Handy–Bessis bounds for the potential −1/r − r² + 0.5r⁴ (five dimensions, ℓ = 1)

A particle in five dimensions has H = ½p² + V(r), with V = −1/r − r² + 0.5r⁴ and ħ = m = 1. Its angular momentum is ℓ = 1. Bound the lowest level of this sector, E₀.

Bounds, including derived ones, are rounded outwards (lower ones down, upper ones up). Widths come from the printed numbers.

The reduced radial function u obeys −0.5u″ + Uu = Eu, with U = 3r⁻² − r⁻¹ − r² + 0.5r⁴, and vanishes at the origin like r³. The lowest state has no node, so μₜ = ∫rᵗ Gu dr, with G = r³, are the moments of a positive measure. For a test function Gh, (H − E)Gh = GR with
  R = −0.5h″ − 3r⁻¹h′ + (0.5r⁴ − r² − r⁻¹ − E)h.
At E = E₀, ∫GRu dr = 0. Taking h = rᵗ gives
  0.5μₜ₊₄ − μₜ₊₂ − Eμₜ − μₜ₋₁ − 0.5t(t + 5)μₜ₋₂ = 0
With μ₀ = 1, in terms of E, μ₁, μ₋₁, μ₂ and μ₃,
  μ₄ = 2E + 2μ₋₁ + 2μ₂
  μ₅ = 2 + 2Eμ₁ + 6μ₋₁ + 2μ₃
  μ₆ = 14 + 4E + 2μ₁ + 4μ₋₁ + 4μ₂ + 2Eμ₂
  μ₇ = 4 + 24μ₁ + 4Eμ₁ + 12μ₋₁ + 2μ₂ + 4μ₃ + 2Eμ₃

Their Hankel matrix must be positive, also when weighted by r⁻¹. For instance,
  μ₂μ₄ − μ₃² = 2Eμ₂ + 2μ₂² + 2μ₂μ₋₁ − μ₃² ≥ 0
  μ₃μ₅ − μ₄² = −4E² − 8Eμ₂ + 2μ₃ − 8Eμ₋₁ + 2Eμ₁μ₃ − 4μ₂² − 8μ₂μ₋₁ + 2μ₃² + 6μ₃μ₋₁ − 4μ₋₁² ≥ 0
Where that fails, some h has R > 0, which the integral above forbids at E₀. At E = 1.7,
  h = r² − 5r + 6.4
  h′ = 2r − 5
  h″ = 2
  R = 0.5r⁶ − 2.5r⁵ + 2.2r⁴ + 5r³ − 8.1r² + 7.5r − 12.88 + 8.6r⁻¹
R is positive for r > 0, with minimum 0.089 at r ≈ 1.17. As h > 0 too, the local energy E + R/h exceeds E, and E₀ > 1.7 (Barta).
At E = 3.8,
  h = r⁴ − 6.4r³ + 11r² + 3r − 15.14
  h′ = 4r³ − 19.2r² + 22r + 3
  h″ = 12r² − 38.4r + 22
  R = 0.5r⁸ − 3.2r⁷ + 4.5r⁶ + 7.9r⁵ − 22.37r⁴ + 20.32r³ − 38.26r² + 54.4r − 22.468 + 6.14r⁻¹
R is positive for r > 0, with minimum 0.038 at r ≈ 1.87. Here h changes sign at r ≈ 2.22. Kept only where h < 0, so that hR < 0, the test function is a trial state of energy below E, so E₀ < 3.8.
The table has the best bounds found as more moments are used, each with an exactly checked h. Diagonalization guides the search for E. The interval's width is relative to the first excitation energy in this sector, E₁ − E₀ ≈ 4.41.

moments up to | matrix size | E₀ | width | seconds
r⁴ | 3 | none | — | 0.01
r⁶ | 4 | ≥ 2.0 | — | 0.02
r⁸ | 5 | [2.29, 3.5] | 0.27 | 0.02
r¹⁰ | 6 | [2.66, 2.92] | 0.059 | 0.03
r¹² | 7 | [2.747, 2.807] | 0.014 | 0.03
r¹⁴ | 8 | [2.767, 2.780] | 0.0029 | 0.04
r¹⁶ | 9 | [2.7734, 2.7760] | 5.9×10⁻⁴ | 0.05
r²⁰ | 11 | [2.774431, 2.77453] | 2.2×10⁻⁵ | 0.08
r²⁴ | 13 | [2.7744625, 2.7744667] | 9.5×10⁻⁷ | 0.1
r²⁸ | 15 | [2.77446353, 2.77446370] | 3.9×10⁻⁸ | 0.2

With moments up to r¹⁰: without the matrix weighted by r⁻¹, only E₀ ≥ 2.0 is found. Any positive factor may multiply both the measure and the test function, which changes the recursion. With moments up to r¹⁰, and factors scaled to the diagonalized state's size:

factor | E₀ | width
exp(−r) | [2.71, 2.92] | 0.048
exp(−3r) | [2.68, 2.94] | 0.059
exp(−7r) | [2.60, 3.7] | 0.25
exp(−0.4r²) | [2.739, 2.808] | 0.016
exp(−r²) | [2.7710, 2.795] | 0.0054
exp(−2r²) | [1.9, 3.09] | 0.27

With the factor exp(−r²),
  R = −0.5h″ + (2r − 3r⁻¹)h′ + (0.5r⁴ − 3r² + 7 − r⁻¹ − E)h
  0.5μₜ₊₄ − 3μₜ₊₂ + [(2t + 7) − E]μₜ − μₜ₋₁ − 0.5t(t + 5)μₜ₋₂ = 0
At E = 2.77,
  h = r⁶ − 7.3r⁵ + 19.7r⁴ − 28.2r³ + 27.17r² − 12.14r + 11.7
  h′ = 6r⁵ − 36.5r⁴ + 78.8r³ − 84.6r² + 54.34r − 12.14
  h″ = 30r⁴ − 146r³ + 236.4r² − 169.2r + 54.34
  R = 0.5r¹⁰ − 3.65r⁹ + 6.85r⁸ + 7.8r⁷ − 29.285r⁶ − 26.349r⁵ + 139.571r⁴ − 89.266r³ − 137.8909r² + 235.5978r − 128.559 + 24.72r⁻¹
R is positive for r > 0, with minimum 0.011 at r ≈ 1.72. Also h > 0, so E₀ > 2.77.
At E = 2.81,
  h = r⁴ − 3r³ + 2r² − 1.5r − 3.5
  h′ = 4r³ − 9r² + 4r − 1.5
  h″ = 12r² − 18r + 4
  R = 0.5r⁸ − 1.5r⁷ − 2r⁶ + 8.25r⁵ + 4.44r⁴ − 27.07r³ + 11.88r² + 24.715r − 27.165 + 8r⁻¹
R is positive for r > 0, with minimum 0.027 at r ≈ 1.17. Here h changes sign at r ≈ 2.65, so E₀ < 2.81.

moments up to | E₀ with this factor | width | seconds
r⁴ | none | — | 0.01
r⁶ | [2.43, 3.5] | 0.24 | 0.02
r⁸ | [2.65, 2.798] | 0.034 | 0.02
r¹⁰ | [2.7710, 2.795] | 0.0054 | 0.03
r¹² | [2.7724, 2.7757] | 7.5×10⁻⁴ | 0.04
r¹⁴ | [2.77415, 2.77465] | 1.1×10⁻⁴ | 0.04
r¹⁶ | [2.774451, 2.77453] | 1.8×10⁻⁵ | 0.05
r²⁰ | [2.77446328, 2.7744647] | 3.2×10⁻⁷ | 0.08

Together, these bounds put E₀ in [2.77446353, 2.77446370].

Perturbation theory about the Coulomb potential −9/r, whose lowest state is r³ exp(−3r), multiplies that state by 1 + h₁ + h₂ + …, with
  h₁ = (960r − 20r² − 10r³ − 25r⁴ − 12r⁵)/360
  h₂ = (170636900r² − 7820750r³ − 3246775r⁴ − 7415940r⁵ − 2819460r⁶ + 705420r⁷ + 324135r⁸ + 138600r⁹ + 27216r¹⁰)/48988800
Its partial sums, of the terms as rounded, compare with the best bounds on E₀ as follows.

order | energy term | sum | (sum − nearer bound)/(E₁ − E₀)
0 and 1 | 35/9 ≈ 3.89 | 3.89 | 0.25
2 | ≈ −3.05 | 0.84 | −0.44
3 | ≈ 27.57 | 28.41 | 5.8
4 | ≈ −1020.11 | −991.70 | −230

Let E* be the lowest level for ℓ = 2. With test functions r⁴ exp(−r²) h,
  R = −0.5h″ + (2r − 4r⁻¹)h′ + (0.5r⁴ − 3r² + 9 − r⁻¹ − E)h
  0.5μₜ₊₄ − 3μₜ₊₂ + [(2t + 9) − E]μₜ − μₜ₋₁ − 0.5t(t + 7)μₜ₋₂ = 0
  μ₄ = −18 + 2E + 2μ₋₁ + 6μ₂
  μ₅ = 2 − 22μ₁ + 2Eμ₁ + 8μ₋₁ + 6μ₃
  μ₆ = −90 + 12E + 2μ₁ + 12μ₋₁ + 10μ₂ + 2Eμ₂
At E = 4.4,
  h = r⁴ − 8r³ + 20r² − 17r + 11.7
  h′ = 4r³ − 24r² + 40r − 17
  h″ = 12r² − 48r + 40
  R = 0.5r⁸ − 4r⁷ + 7r⁶ + 15.5r⁵ − 41.55r⁴ − 34.8r³ + 122.9r² − 12.2r − 109.18 + 56.3r⁻¹
R is positive for r > 0, with minimum 0.16 at r ≈ 1.70. Also h > 0, so E* > 4.4.
At E = 4.62,
  h = r⁴ − r³ − 3.7r² + 1.3r − 8.6
  h′ = 4r³ − 3r² − 7.4r + 1.3
  h″ = 12r² − 6r − 7.4
  R = 0.5r⁸ − 0.5r⁷ − 4.85r⁶ + 3.65r⁵ + 19.18r⁴ − 15.28r³ − 26.206r² + 26.994r − 5.668 + 3.4r⁻¹
R is positive for r > 0, with minimum 0.044 at r ≈ 1.29. Here h changes sign at r ≈ 2.66, so E* < 4.62.
Moments up to r²⁰ put E* in [4.54956766, 4.5495690], and E* − E₀ in [1.77510396, 1.77510547].